Closed-form bounds for [7]phenacene in the Hubbard model

The molecule is C₃₀H₁₈, with the SMILES c1ccc2c(c1)ccc1c2ccc2c1ccc1c3ccc4ccccc4c3ccc12. Its 30 carbons, numbered in that order, have one π orbital each, and the 36 bonds are 1–2–3–4–5–6, 7–8–…–30, 1–6, 4–10, 5–7, 9–14, 13–30, 17–30, 18–27 and 21–26. The Hamiltonian is H = −t Σ hᵢⱼ + U Σ nᵢ↑nᵢ↓, where hᵢⱼ = Σσ (c†ᵢσ cⱼσ + h.c.) hops along a bond. Here t = 1 and U = 8, so energies are in units of t.

We bracket E₀, the lowest energy of this finite lattice model with 30 π electrons, from the bond graph and its spectrum. Working figures are rounded, while bounds come from interval arithmetic.

Bounds are rounded outwards (lower ones down, upper ones up), and working figures to the nearest. Gaps and percentages come from the printed bounds.

The graph is bipartite, with the 15 atoms 1, 3, 5, 8, 10, 12, 14, 16, 18, 20, 22, 24, 26, 28 and 30 on one sublattice and 15 on the other, so by Lieb's theorem the ground state has spin 0. Its adjacency matrix A has no zero eigenvalues, and the eigenvalues are ±x, where y = x² solves y¹⁵ − 36y¹⁴ + 576y¹³ − … − 1156 = 0. So x = 2.5709, 2.4326, 2.2126, 1.9284, 1.6180, 1.5763, 1.4985, 1.3392, 1.2858, 1.1090, 1, 0.8351, 0.7382, 0.6180 and 0.4582. Dropping the repulsion gives E₀ ≥ −2Σx ≥ −42.442.

At half filling the repulsion equals 4Σ(nᵢ − 1)². Give each atom all of its repulsion and half of each hop. Its d neighbours act as one orbital with hopping √d/2, so that star's lowest energy is 2 − √(4 + d). With 18 of degree 2 and 12 of degree 3, E₀ ≥ −18×0.4495 − 12×0.6458 = −15.8406.

Langer and Mattis's bound splits H − 60 by spin, into two copies of Tσ + 2Σsᵢ(nᵢσ − ½), where Tσ is one spin's hopping and sᵢ = 2nᵢ,−σ − 1 = ±1 is conserved. With s the diagonal matrix of those signs, each is at least −½tr√(A² + 4 − 2(As + sA)). Changing sign on one sublattice reverses only the last term, so by concavity it can be dropped:
E₀ ≥ 60 − tr√(A² + 4) ≈ 60 − 2(3.2572 + 3.1492 + 2.9825 + 2.7783 + 2.5725 + 2.5465 + 2.4991 + 2.4070 + 2.3777 + 2.2869 + 2.2361 + 2.1673 + 2.1319 + 2.0933 + 2.0518) = −15.0746, and the certified bound is E₀ ≥ −15.075.

For upper bounds, let the two spins fill the negative levels of −A with opposite staggered potentials ±Δ. At Δ = 3.7, with ω = √(x² + Δ²), each eigenvalue ±x contributes −x²/ω to the hopping energy and Δ/ω to the total staggered moment.

x | eigenvalues | ω | x²/ω | Δ/ω
2.5709 | 2 | 4.5055 | 1.4670 | 0.8212
2.4326 | 2 | 4.4280 | 1.3364 | 0.8356
2.2126 | 2 | 4.3111 | 1.1356 | 0.8582
1.9284 | 2 | 4.1724 | 0.8913 | 0.8868
1.6180 | 2 | 4.0383 | 0.6483 | 0.9162
1.5763 | 2 | 4.0218 | 0.6178 | 0.9200
1.4985 | 2 | 3.9919 | 0.5625 | 0.9269
1.3392 | 2 | 3.9349 | 0.4558 | 0.9403
1.2858 | 2 | 3.9171 | 0.4221 | 0.9446
1.1090 | 2 | 3.8626 | 0.3184 | 0.9579
1.0000 | 2 | 3.8328 | 0.2609 | 0.9654
0.8351 | 2 | 3.7931 | 0.1839 | 0.9755
0.7382 | 2 | 3.7729 | 0.1444 | 0.9807
0.6180 | 2 | 3.7513 | 0.1018 | 0.9863
0.4582 | 2 | 3.7283 | 0.0563 | 0.9924

The hopping energy is −17.2050, and the moment per atom is m = 0.92720. Each atom's double occupancy is (1 − mᵢ²)/4, and uneven moments only lower the total, so this spin-density wave's repulsion is at most 60(1 − m²) ≈ 8.4180, and E₀ ≤ −8.786. A self-consistent unrestricted determinant reaches −8.797, with |n↑ − n↓| = 0.94 (1, 2, 3, 6, 7, 8, 11, 12, 15, 16, 19, 20, 22, 23, 24, 25, 28, 29) and 0.91 (4, 5, 9, 10, 13, 14, 17, 18, 21, 26, 27, 30) on the atoms in brackets.

A product of singlets puts the six-electron ground state on the hexagons {1, 2, 3, 4, 5, 6}, {9, 10, 11, 12, 13, 14}, {17, 18, 27, 28, 29, 30} and {21, 22, 23, 24, 25, 26} (at most −2.0481 each) and the two-electron one on 7–8, 15–16 and 19–20 (4 − √20 = −0.4721 each). The other nine bonds average to zero, so E₀ ≤ −9.608.

With the product of singlets, −15.075 ≤ E₀ ≤ −9.608, a gap of 57% of that state's binding energy from separate atoms. Redoing the closed-form constructions at other U, with Δ retuned (to 0, the free determinant, for U ≤ 2), gives:

U | E₀ ≥ | ≤ spin-density wave | ≤ product of singlets | gap to the best of these
0.5 | −38.901 | −38.691 | −34.397 | 0.54%
1 | −35.764 | −34.941 | −31.089 | 2.4%
2 | −30.544 | −27.441 | −25.345 | 11%
4 | −23.177 | −16.503 | −17.160 | 35%
16 | −8.511 | −4.472 | −4.979 | 71%